A biaxial molecular magnet of spin 7/2 in a field along its medium axis: bounds from sums of squares

A giant spin has the anisotropy D S_z² + E′(S_x² − S_y²), with D = 1 and E′ = 0.3, so that y is its easy axis and z its hard one. The Zeeman field is (8, 0, 0). On the 8 states of S = 7/2, with [S_x, S_y] = iS_z,
H = 0.3 S_x² − 0.3 S_y² + S_z² − 8 S_x.
Bound the lowest eigenvalue E.

Bounds are rounded outwards (lower ones down, upper ones up). Gaps and percentages come from the printed numbers, unless stated otherwise.

A coherent state along the unit vector n has ⟨S_x²⟩ = 10.5 n_x² + 1.75, so ⟨H⟩ = 3.15 n_x² − 3.15 n_y² + 10.5 n_z² − 28 n_x + 1.75. At n = (1, 0, 0), E ≤ −23.100. At the unrounded minimum the curvatures of ⟨H⟩/S are 4.400 and 12.20, so harmonic fluctuations would lower its −23.1000 by (√12.20 − √4.400)²/4, to −23.5867 (uncertified). With m the projection on the unrounded best n, the states m = 5/2 and 3/2 lie 8.30 and 16.5 above m = 7/2, and |⟨7/2|H|3/2⟩| ≈ 2.98. Mixing m ≥ 3/2 gives E ≤ −23.6212 and m ≥ −1/2 gives E ≤ −23.6449.

Berezin–Lieb. H is an integral over coherent-state projectors, which resolve the identity, of a function found by S_x → 4.5 n_x and S_x² → 4.5·5 n_x² − 2.25. So E is at least that function's minimum on the sphere. The function is 6.75 n_x² − 6.75 n_y² + 22.5 n_z² − 36 n_x − 2.25. Adding 11.25 (n² − 1) and completing squares, E ≥ −2.25 − 11.25 − 18²/18 ≥ −31.500.

Real squares. Adding 0.7 times the Casimir S_x² + S_y² + S_z² = 15.75 gives H + 11.025 = S_x² + 0.4 S_y² + 1.7 S_z² − 8 S_x. Completing each square, E ≥ −11.025 − 4² ≥ −27.025. Equality would need the sharp values S_x = 4, S_y = 0 and S_z = 0, against ΔS_y ΔS_z ≥ |⟨S_x⟩|/2 = 2.

Complex squares are positive too, and bring in the commutators:
A = 1.047 S_x − 3.5585, A†A = 1.096209 S_x² − 7.451499 S_x + 12.66292225,
B = 1.747 S_z − 0.883 iS_y, B†B = 0.779689 S_y² + 3.052009 S_z² − 1.542601 S_x.
With 0.747 times the Casimir,
H + 11.76525 = 1.047 S_x² + 0.447 S_y² + 1.747 S_z² − 8 S_x = A†A/1.047 + B†B/1.747 + r S_y² − 3.5585²/1.047,
where r = 0.447 − 0.883²/1.747 ≈ 0.00070 > 0. So E ≥ −11.76525 − 3.5585²/1.047 ≥ −23.860.

Diagonalization gives E ≤ −23.645282, which is about 0.545 below the best coherent state's −23.1000. Gaps are shares of that 0.545. The ground state's unrounded moments give ⟨A†A/1.047⟩ ≈ 0.15, ⟨B†B/1.747⟩ ≈ 0.067 and ⟨r S_y²⟩ ≈ 0.0019. The harmonic estimate is too high by 11%. The best sums of squares of polynomials of degree d in the spin give these bounds, beside the (uncertified) moments of their dual solutions. Each row has its own certificate, which isn't printed, so d = 1 can beat the rounded squares above.
d | operators | E ≥ | gap | ⟨S_x²⟩ | ⟨S_y²⟩ | ⟨S_z²⟩ | ⟨S_x⟩ | time
1 | 4 | −23.857380 | 39% | 11.53 | 3.36 | 0.86 | 3.40 | 10 ms
2 | 9 | −23.645286 | 0.00073% | 11.92 | 2.77 | 1.07 | 3.43 | 40 ms
exact | – | −23.645283 | – | 11.92 | 2.77 | 1.07 | 3.43 | –

For other spins, with the linear terms multiplied by S/3.5, the energy, that scale and each method's gap are below. The row S = 7/2 uses the figures above, and the others unrounded ones.
S | E ≤ | scale | Berezin–Lieb | real squares | d = 1 | d = 2
7/2 | −23.645 | 0.545 | 1441% | 620% | 39% | 0.00073%
7 | −96.058 | 1.21 | 1286% | 569% | 19% | ≤0.01%
14 | −386.850 | 2.55 | 1212% | 544% | 9.1% | ≤0.01%